Extinction rate of a population with splitting, pair annihilation and coalescence

Each site of an infinite chain is empty (0) or holds a particle (1). Strings of adjacent sites change as follows:
1 → 0 at rate 1
010 → 101 at rate 0.75
11 → 00 at rate 0.5
11 → 10 and 11 → 01 at rate 1.5 each
Bound the gap α above the empty state: the supremum of the rates at which the mean particle number decays exponentially from every finite start.

Bounds are rounded outwards (lower ones down, upper ones up). Percentages come from the printed bounds.

Let [w] count the occurrences of a pattern w, with * for any site, and let a prime denote the expected rate of change. Empty sites can be eliminated, as in [10] = [1] − [11]. Then
[1]′ = −0.25[1] − 5.5[11] + 0.75[111]
[11]′ = −5.5[11] + 1.5[1*1] − 5.5[111] − 0.75[1*11] − 0.75[11*1] + 1.5[1111]
[1*1]′ = 0.75[1] − 1.5[11] − 3.5[1*1] − 1.75[111] + 1.5[1**1] − 2[1*11] − 2[11*1] − 1.5[1111] − 0.75[1**11] + 0.75[1*111] − 0.75[11**1] + 0.75[111*1]
[111]′ = −10[111] + 0.75[1*11] + 0.75[11*1] − 5.5[1111] − 1.5[11*11] + 1.5[11111]

Lower bounds. These equations need not close. It is enough to find a combination F, at least a multiple of the particle number, with F′ ≤ −γF in every finite configuration; then α ≥ γ.
- F = [1] has F′ = −0.25[1] − 5.5[11] + 0.75[111]. On the configurations 1, 11, 101, 111, 1001, 1011, 1101, 1111, −F′/F is 0.25, 3.00, 0.25, 3.67, 0.25, 2.08, 2.08, 4.00. In general −F′ − 0.25F = 4.75[11] + 0.75[011] ≥ 0, so α ≥ 0.25.
- F = 50[1] − 32[11] − 16[1*1] + 16[111] = 18[1] + 16[01] + 16[001] has F′ = −24.5[1] − 75[11] + 8[1*1] + 81.5[111] − 24[1**1] + 68[1*11] + 68[11*1] − 112[1111] + 12[1**11] − 12[1*111] + 12[11**1] − 24[11*11] − 12[111*1] + 24[11111]. On the configurations 1, 11, 101, 111, 1001, 1011, 1101, 1111, −F′/F is 0.49, 1.82, 0.49, 1.56, 0.73, 0.95, 0.95, 1.38. In general −F′ − 0.48F = 0.18[1] + 1.18[11] + 0.32[001] + 1.5[011] + 32[0011] + 12[1001] + 44[1100] + 12[00011] + 12[01001] ≥ 0, so α ≥ 0.48.

Upper bounds. Ending the process once its particles span more than 3 sites only speeds the decay. The shapes 1, 11, 101, 111 then have the generator G = [[−1.75,0,0.75,0], [5,−5.5,0,0], [2,0,−3.5,0], [1,5,4,−10]]. The vector f = (25, 28, 21, 28) has −Gf = (28, 29, 23.5, 31) ≤ 1.12f, so α ≤ 1.12. Widths 2, 4, 6, 9, 12 with f optimized give 1.75, 0.776, 0.632, 0.5899, 0.5827 (the last in 3 s).

An F with F′ ≥ −γF likewise gives α ≤ γ. Linear programs over the patterns up to each length, verified in integers, give:
length | α ≥ | α ≤ | seconds
1 | 0.250 | 5.00 | 0.2
2 | 0.250 | 1.42 | 0.2
3 | 0.491 | 1.01 | 0.2
4 | 0.534 | 0.753 | 0.3
5 | 0.569 | 0.656 | 0.3
6 | 0.5785 | 0.617 | 0.7
8 | 0.5809 | 0.5909 | 22

So 0.5809 ≤ α ≤ 0.5827, a width of 0.31% of the upper bound. Counts of single sites reach 43% of the upper bound.